A moment bootstrap for the extended Hubbard model on the zigzag ladder at n = 5/6

Spin-½ electrons move on an infinite one-dimensional lattice. The bonds are of two types:
  α (first neighbours): j–(j+1), with t = 1, V = 0.5
  β (second neighbours): j–(j+2), with t = −0.5, V = 0.25
Each site has four bonds.

  H = Σ_bonds [−t T_ij + V n_i n_j] + Σ_sites U d_i,

with T_ij = Σ_σ (c†_iσ c_jσ + h.c.), n_i = n_i↑ + n_i↓ and d_i = n_i↑ n_i↓. Here U = 1. There are n = 5/6 electrons per site, and e is the ground-state energy per site. Which families of operators raise the lower bound on e most?

Bounds on e are rounded outwards (lower ones down, upper ones up). Gaps and percentages come from the rounded bounds.

For any operators O_a, the matrix ⟨O_a† O_b⟩ is positive semidefinite. The expectation values (moments) of a ground state averaged over the symmetries of H obey this. So the least energy of all symmetric moments that do, and that have the given density, is a lower bound, which a sum of squares certifies. The equation of motion
  [c_2↑, H] = 0.5 [c_0↑ + c_4↑] − [c_1↑ + c_3↑] + n_2↓ c_2↑ + 0.25 [n_0 + n_4] c_2↑ + 0.5 [n_1 + n_3] c_2↑
suggests which O to try.

Positive density matrices on single bonds, kept throughout, give e ≥ −2.0851. At that optimum the amplitudes g = ⟨c†_i↑ c_j↑⟩ around a site have Σg² = 4 × 0.41638² ≈ 0.693, above Pauli's limit ⟨n↑⟩(1 − ⟨n↑⟩) = 0.417 × 0.583 ≈ 0.243. Operators are taken from windows: those of radius 0 to 2, counted in bonds, around the sites 0 2 hold 2, 7 and 11 sites. Taking as O every c_i and c†_i in the largest window gives −0.7751. That optimum has Σg² = 2 × 0.2387² + 2 × 0.0816² ≈ 0.127. The site is empty, spin up, spin down or doubly occupied with probabilities 0.481, 0.1025, 0.1025 and 0.314, for which Cauchy–Schwarz allows 0.1025(√0.481 + √0.314)² ≈ 0.161. Adding b_iσ = (2n_i,−σ − 1)c_iσ gives −0.7219. With windows of radius 0, 1 and 2 this bound is −2.0851, −0.7383 and −0.7219.

Upper bounds come from trial states. Uncorrelated sites, filled at random so as to minimize just the on-site terms, have energy 25/48. A Hartree–Fock state (local spins up to 0.06, a net spin of 0.06 per site) gives e ≤ −0.4802. Matrix-product states of bond dimension 16, 40 and 100 give e ≤ −0.4850, −0.4908 and −0.4924. A gap is the distance from a lower bound to −0.4924, relative to the energy 25/48 + 0.4924 ≈ 1.0132 gained over the uncorrelated sites.

Each round now tries every remaining family and keeps the best. One-site operators fill the window of radius 2, and the others that of radius 1, which has 11 bonds. Here a pair i, j is a bond; a triple i, j, k is any three connected sites; l is two bonds from i; ñ_i = n_i − 1; S is the spin. Adjoints and all spin components are included. The 4-site ρ is the density matrix of the sites 0 1 2 3. A ground state also has ⟨[H, O]⟩ = 0, which is tried for number-conserving O of low degree whose equation needs no new moments. Trials above a size limit were skipped. Each entry is the rise of the rounded lower bound, in percent of the distance 0.2295 from −0.7219 to the upper bound, and 0 stands for anything under 0.05.
family | new moments at first | round 1 | round 2 | round 3 | round 4 | round 5
{n_i, n_i², S_i, c†_i c_j} | 120 | 69.2 | 3.9 | 0.7 | not tried | not tried
{c_i c_i, c_i c_j} | 50 | 35.4 | 0.7 | 1.5 | 0.5 | kept
ñ_i c_j | 95 | 72.4 | kept | kept | kept | kept
S_i c_j | 127 | 2.0 | 6.8 | not tried | not tried | not tried
c†_i c_j c_j | 99 | 0.3 | 2.6 | 2.4 | kept | kept
ñ_i ñ_j | 15 | 0 | 0 | 0 | 0 | 0
S_i b_j | 127 | 6.8 | 0.5 | not tried | not tried | not tried
c†_i c_j c_k | 838 | 0.6 | 10.7 | kept | kept | kept
c†_i c_l | 36 | 0 | 0 | 0 | 0 | 0
c_i c_l | 20 | 0 | 0 | 0 | 0 | 0.1
S_i c_l | 96 | 0.2 | 0.6 | 1.6 | not tried | not tried
S_i S_l | 25 | 0 | 0 | 0 | 0 | 0
4-site ρ | 451 | 67.6 | 6.7 | 2.0 | not tried | not tried
⟨[H, O]⟩ = 0 | 0 | no equations | no equations | 0.6 | 0.4 | 0.1
Once ñ_i c_j is in, the gain from c†_i c_j c_k grows from 0.6% to 10.7%. Once ñ_i c_j is in, the gain from S_i c_j grows from 2.0% to 6.8%. Most of what {n_i, n_i², S_i, c†_i c_j} offered in round 1 is also supplied by ñ_i c_j. Most of what 4-site ρ offered in round 1 is also supplied by ñ_i c_j.

In the ladder each row adds to those above it. The last columns are some uncertified means at one optimum. Sums and limits use their unrounded values.
added | moments | largest matrix | seconds for this solve alone | lower bound | gap | d_i | T_ij on α | n_i n_j on α | T_ij on β | n_i n_j on β | Σg² | its Cauchy–Schwarz limit
bonds only | 18 | 4 | <0.1 | −2.0851 | 157% | 0.174 | 1.666 | 0.319 | −1.666 | 0.319 | 0.693 | 0.243
c_i | 26 | 11 | <0.1 | −0.7751 | 28% | 0.314 | 0.955 | 0.038 | −0.326 | 0.038 | 0.127 | 0.161
b_i | 42 | 22 | <0.1 | −0.7219 | 23% | 0.230 | 0.968 | 0.206 | −0.278 | 0.206 | 0.127 | 0.230
ñ_i c_j | 137 | 44 | 0.1 | −0.5557 | 6.2% | 0.122 | 1.014 | 0.514 | −0.166 | 0.651 | 0.132 | 0.231
c†_i c_j c_k | 1135 | 140 | 8 | −0.5312 | 3.8% | 0.128 | 1.012 | 0.532 | −0.161 | 0.673 | 0.131 | 0.234
c†_i c_j c_j | 1368 | 162 | 7 | −0.5257 | 3.3% | 0.135 | 1.009 | 0.534 | −0.172 | 0.668 | 0.131 | 0.237
{c_i c_i, c_i c_j} | 1379 | 162 | 9 | −0.5246 | 3.2% | 0.136 | 1.011 | 0.535 | −0.171 | 0.670 | 0.131 | 0.237
⟨[H, O]⟩ = 0 | 1379 | 162 | 12 | −0.5243 | 3.1% | 0.139 | 1.013 | 0.534 | −0.169 | 0.671 | 0.132 | 0.238
A spin with four neighbours has Σ_j S_i·S_j ≥ −1.5. In the row 'bonds only', a site holds a spin with probability 0.486, which allows −0.729, yet the sum is −0.958. The later rows respect this to 0.01.

From the bound −0.5243 after round 5, leaving out ñ_i c_j costs 0.0807; c_i costs 0.0522; c†_i c_j c_k costs 0.0230; b_i costs 0.0051; c†_i c_j c_j costs 0.0031; {c_i c_i, c_i c_j} costs 0.0005; ⟨[H, O]⟩ = 0 costs 0.0003.

The gap 0.0319 of the best bound splits among the terms of H by the difference of their uncertified means:
term | coefficient per site | mean in the bound | in the best trial state | part of the gap
d_i | 1 | 0.1390 | 0.1449 | 0.006
T_ij on α bonds | −1 | 1.0134 | 1.0188 | −0.005
n_i n_j on α bonds | 0.5 | 0.5343 | 0.5412 | 0.003
T_ij on β bonds | 0.5 | −0.1695 | −0.1197 | 0.025
n_i n_j on β bonds | 0.25 | 0.6710 | 0.6830 | 0.003

Result: −0.5243 ≤ e ≤ −0.4924, a gap of 3.1%. The best mean-field energy found, −0.4802, is too high by 0.0122 to 0.0441.